Closed walks for free fermions on a graph of eight sites and twelve bonds

Each site has one fermion mode, and the number of particles is free. Enclose the lowest eigenvalue E₀ of
  (a) H = (−2c₁†c₂ − 3c₁†c₃ − 2c₂†c₄ − 2c₂†c₅ − c₃†c₆ − c₃†c₇ − c₃†c₈ − 3c₄†c₇ − 3c₅†c₈ − c₆†c₇ − c₆†c₈ − c₇†c₈ + h.c.)
  (b) H = (−c₁†c₂ − c₁†c₃ − c₂†c₄ − c₂†c₅ − c₃†c₆ − 2c₃†c₇ − 2c₃†c₈ − c₄†c₇ − c₅†c₈ − c₆†c₇ − c₆†c₈ − 2c₇†c₈ + h.c.) + c₁†c₁ + c₂†c₂ + c₃†c₃ + c₄†c₄ + c₅†c₅ + c₆†c₆ + c₇†c₇ + c₈†c₈
  (c) H = (−c₁†c₂ − c₁†c₃ − c₂†c₄ − c₂†c₅ + c₃†c₆ + c₃†c₇ + c₃†c₈ − c₄†c₇ − c₅†c₈ + c₆†c₇ + c₆†c₈ + c₇†c₈ + h.c.)

Bounds, including intermediate ones, are rounded outwards (lower ones down, upper ones up). Percentages come from the rounded numbers as printed.

(a) Let T be the one-particle matrix. Filling its negative levels gives E₀ = (tr T − S)/2, with S = tr |T|. S is bounded through the traces of powers of T, which are sums over closed walks. Here tr T = 0. Applied to each site's unit vector, T, T² and T³ give
  site 1 (and 4, 5, in another order): (0, −2, −3, 0, 0, 0, 0, 0), (13, 0, 0, 4, 4, 3, 3, 3), (0, −42, −48, −9, −9, −6, −18, −18)
  site 2: (−2, 0, 0, −2, −2, 0, 0, 0), (0, 12, 6, 0, 0, 0, 6, 6), (−42, 0, −12, −42, −42, −18, −12, −12)
  site 3 (and 7, 8): (−3, 0, 0, 0, 0, −1, −1, −1), (0, 6, 12, 3, 3, 2, 2, 2), (−48, −12, −6, −18, −18, −16, −25, −25)
  site 6: (0, 0, −1, 0, 0, 0, −1, −1), (3, 0, 2, 3, 3, 3, 2, 2), (−6, −18, −16, −6, −6, −6, −16, −16)
Their squared norms add up to tr T² = 3·13 + 12 + 3·12 + 3 = 90, tr T⁴ = 3·228 + 252 + 3·210 + 48 = 1614 and tr T⁶ = 3·4914 + 6048 + 3·4638 + 1236 = 35940. By Hölder's inequality, √((tr T²)³/tr T⁴) ≤ S ≤ √(n tr T²) for n sites. That is √(90³/1614) ≤ S ≤ √(8·90), or 21.2525 ≤ S ≤ 26.8329.

By the rows' sums of absolute values, every level has a size x between 0 and 6. Sum over the levels a polynomial that is nonnegative there, and whose only odd power is x:
  (x − 3)²(6 − x)(x + 12) = −x⁴ + 99x² − 486x + 648, so S ≤ (−1614 + 99·90 + 648·8)/486 = 2080/81 ≤ 25.6791
  (x² − 7x + 11)²(x² + 14x + 60) = x⁶ − 65x⁴ + 2225x² − 7546x + 7260, so S ≤ (35940 − 65·1614 + 2225·90 + 7260·8)/7546 ≤ 25.0941
Finally, E₀ = −S/2.

Hence −12.5471 ≤ E₀ ≤ −10.6262, a gap of 18% of the upper bound's depth below the spectrum's mean (at 0). Numerically (uncertified) E₀ ≈ −12.2822, so the upper bound has 86% of the slack.

(b) Here tr T = 8. Applied to each site's unit vector, T, T² and T³ give
  site 1 (and 4, 5): (1, −1, −1, 0, 0, 0, 0, 0), (3, −2, −2, 1, 1, 1, 2, 2), (7, −7, −14, 1, 1, −1, 0, 0)
  site 2: (−1, 1, 0, −1, −1, 0, 0, 0), (−2, 4, 1, −2, −2, 0, 1, 1), (−7, 10, −1, −7, −7, −3, −1, −1)
  site 3 (and 7, 8): (−1, 0, 1, 0, 0, −1, −2, −2), (−2, 1, 11, 2, 2, 2, 1, 1), (−14, −1, 7, 0, 0, −11, −27, −27)
  site 6: (0, 0, −1, 0, 0, 1, −1, −1), (1, 0, 2, 1, 1, 4, 2, 2), (−1, −3, −11, −1, −1, −2, −11, −11)
So tr T² = 3·3 + 4 + 3·11 + 4 = 50, tr T⁴ = 3·28 + 31 + 3·140 + 31 = 566 and tr T⁶ = 3·297 + 259 + 3·1825 + 379 = 7004. By Hölder's inequality, √(50³/566) ≤ S ≤ √(8·50), or 14.8609 ≤ S ≤ 20.

Now x ≤ 7:
  (2x − 5)²(7 − x)(x + 12) = −4x⁴ + 411x² − 1805x + 2100, so S ≤ (−4·566 + 411·50 + 2100·8)/1805 ≤ 19.4383
  (x² − 5x + 5)²(x² + 10x + 30) = x⁶ − 35x⁴ + 575x² − 1250x + 750, so S ≤ (7004 − 35·566 + 575·50 + 750·8)/1250 = 17.5552
Finally, E₀ = (8 − S)/2.

Hence −4.7776 ≤ E₀ ≤ −3.4304, a gap of 18% of the upper bound's depth below the spectrum's mean (at 4). Numerically E₀ ≈ −4.4721, so the upper bound has 77% of the slack.

(c) Here tr T = 0. Applied to each site's unit vector, T, T² and T³ give
  site 1 (and 4, 5): (0, −1, −1, 0, 0, 0, 0, 0), (2, 0, 0, 1, 1, −1, −1, −1), (0, −4, −5, 1, 1, −2, −3, −3)
  site 2: (−1, 0, 0, −1, −1, 0, 0, 0), (0, 3, 1, 0, 0, 0, 1, 1), (−4, 0, 2, −4, −4, 3, 2, 2)
  site 3 (and 7, 8): (−1, 0, 0, 0, 0, 1, 1, 1), (0, 1, 4, −1, −1, 2, 2, 2), (−5, 2, 6, −3, −3, 8, 9, 9)
  site 6: (0, 0, 1, 0, 0, 0, 1, 1), (−1, 0, 2, −1, −1, 3, 2, 2), (−2, 3, 8, −2, −2, 6, 8, 8)
So tr T² = 3·2 + 3 + 3·4 + 3 = 24, tr T⁴ = 3·9 + 12 + 3·31 + 24 = 156 and tr T⁶ = 3·65 + 69 + 3·309 + 249 = 1440. By Hölder's inequality, √(24³/156) ≤ S ≤ √(8·24), or 9.4135 ≤ S ≤ 13.8565.

Now x ≤ 4:
  (2x − 3)²(4 − x)(x + 7) = −4x⁴ + 139x² − 363x + 252, so S ≤ (−4·156 + 139·24 + 252·8)/363 = 1576/121 ≤ 13.0248
  (2x² − 9x + 8)²(4x² + 36x + 97) = 16x⁶ − 456x⁴ + 6033x² − 11664x + 6208, so S ≤ (16·1440 − 456·156 + 6033·24 + 6208·8)/11664 ≤ 12.5481
  x(x − 2)²(4 − x)(x² + 8x + 18) = −x⁶ + 26x⁴ − 232x² + 288x, so S ≥ (1440 − 26·156 + 232·24)/288 = 41/4 = 10.25
Finally, E₀ = −S/2.

Hence −6.2741 ≤ E₀ ≤ −5.125, a gap of 22% of the upper bound's depth below the spectrum's mean (at 0). Numerically E₀ ≈ −6.0916, so the upper bound has 84% of the slack.